Density-matrix conditions for azete in the Hubbard model

The molecule is C₃H₃N, with the SMILES C1=CN=C1. Its four heavy atoms, numbered in that order, have one π orbital each, and the four bonds are 1–2–3–4 and 1–4. The Hamiltonian is H = −t Σ hᵢⱼ + Σ εᵢnᵢ + U Σ nᵢ↑nᵢ↓, where hᵢⱼ = Σσ (c†ᵢσ cⱼσ + h.c.) hops along a bond. Here t = 1 and U = 2, so energies are in units of t. The site energy εᵢ is −0.5 on nitrogen 3, and 0 elsewhere.

We bound E₀, the lowest energy of this finite lattice model with four π electrons and any spin, by minimizing ⟨H⟩ under conditions that every two-electron density matrix obeys. The dual solutions are verified in interval arithmetic.

Bounds are rounded outwards (lower ones down, upper ones up). Gaps, gains and their percentages come from the printed numbers, and those marked ≤ are rounded up.

The Hückel levels are −2.146, −0.246, 0 and 1.893, so four free electrons close a shell below a gap of 0.246. The best determinant found, which breaks spin symmetry with |n↑ − n↓| up to 0.66, gives E₀ ≤ −3.1791 and a numerical eigenvector of spin 0 over 36 determinants gives E₀ ≤ −3.3425, a correlation energy of 0.1634.

Averaged over spin rotations and the symmetry (2↔4), the one- and two-electron density matrices have 53 distinct entries, which fix ⟨H⟩ and are tied by ⟨Σnᵢ⟩ = 4 and ⟨c†c(Σnᵢ − 4)⟩ = 0. Condition D asks for ⟨A†A⟩ ≥ 0 for every combination A of products cc, which gives blocks of 10 singlet and 6 triplet pairs. Alone, it lets all 6 electron pairs take the ground state of two electrons with the one-body terms divided by 3. That energy is at least −1.1882 for a singlet and −0.7976 for a triplet, so E₀ ≥ 6×(−1.1882) = −7.1292. This puts 3.62 electrons in one orbital.

Q does the same for c†c†, and G for c†c less a constant, with 16 charge and 16 spin operators. T1 and T2 ask for ⟨A†A + AA†⟩ ≥ 0 with A made of ccc or of c†cc, in which three-electron terms cancel; T2 has 64 spin-½ and 24 spin-3/2 operators. Symmetry splits the blocks further.

conditions | largest block | seconds | E₀ ≥ | gap/correlation energy
DQ | 7 | 0.06 | −3.487 | 88%
DG | 10 | 0.09 | −3.3850 | 26%
DQG | 10 | 0.1 | −3.3781 | 22%
DQG + T1 | 11 | 0.1 | −3.3430 | 0.31%
DQG + T2 terms within a bond | 15 | 0.1 | −3.3781 | 22%
DQG + T2 terms on any two atoms | 24 | 0.2 | −3.3669 | 15%
DQG + T1 + T2 | 36 | 0.3 | −3.3426 | ≤0.07%

The optima found violate the missing conditions by these lowest eigenvalues, for A with a unit vector of coefficients over distinct products of spin orbitals.

optimum | Q (singlet, triplet) | G (charge, spin) | T1 (spin ½, 3/2) | T2 (spin ½, 3/2)
D | −0.92, −0.92 | −0.61, −3.6 | −0.98, −0.98 | −3.6, −3.6
DQ | imposed | −0.17, −0.034 | −0.099, −0.035 | −0.16, −0.062
DG | −0.029, ≥ 0 | imposed | −0.034, −0.014 | −0.045, −0.024
DQG | imposed | imposed | −0.0098, −0.014 | −0.016, −0.024
DQG + T1 | imposed | imposed | imposed | −0.00041, ≈ 0

A most violated T2 operator at the DQG optimum has 0%, 70% and 30% of its weight on one, two and three atoms. Of the 0.0355 that T1 and T2 gain together, T1 alone brings 99% and T2 within bonds 0%. Taking one block out of DQG lowers its unrounded bound by 0.058 for G's spin block, 0.007 for Q's singlets, 0.006 for G's charge block and 0.005 for D's singlets, and by under 0.001 for D's triplets or Q's triplets. Some of the uncertified optimal moments compare with the symmetry-averaged trial state's as follows.

moment | DQ | DQG | all five | trial state
⟨n₁⟩ | 0.971 | 0.980 | 0.984 | 0.984
⟨n₂⟩ | 0.981 | 0.979 | 0.980 | 0.980
⟨n₃⟩ | 1.067 | 1.062 | 1.057 | 1.057
⟨n₁↑n₁↓⟩ | 0.078 | 0.098 | 0.105 | 0.105
⟨n₂↑n₂↓⟩ | 0.084 | 0.099 | 0.105 | 0.105
⟨n₃↑n₃↓⟩ | 0.131 | 0.144 | 0.145 | 0.145
⟨h₁₂⟩ | 0.922 | 0.927 | 0.927 | 0.927
⟨h₂₃⟩ | 0.932 | 0.937 | 0.939 | 0.939
⟨S₁·S₂⟩ | −0.165 | −0.329 | −0.362 | −0.362
⟨S₂·S₃⟩ | −0.169 | −0.326 | −0.359 | −0.359
natural occupation 1 | 1.929 | 1.933 | 1.935 | 1.935
natural occupation 2 | 1.000 | 1.005 | 1.000 | 1.000
natural occupation 3 | 1.000 | 0.995 | 1.000 | 1.000
natural occupation 4 | 0.071 | 0.067 | 0.065 | 0.065

As the electron number N varies, the first three rungs give these lower bounds.

N | best determinant | trial spin | E₀ ≤ | DQ | DG | DQG | last gap/correlation energy
2 | −3.77842 | 0 | −3.90654 | −3.90655 | −3.90655 | −3.90655 | ≤0.01%
3 | −3.563 | 1/2 | −3.699 | −3.867 | −3.758 | −3.750 | 38%
4 | −3.1791 | 0 | −3.3425 | −3.487 | −3.3850 | −3.3781 | 22%
5 | −1.821 | 1/2 | −1.958 | −2.119 | −2.237 | −2.007 | 36%
6 | −0.27566 | 0 | −0.40408 | −0.40409 | −0.479 | −0.40409 | ≤0.01%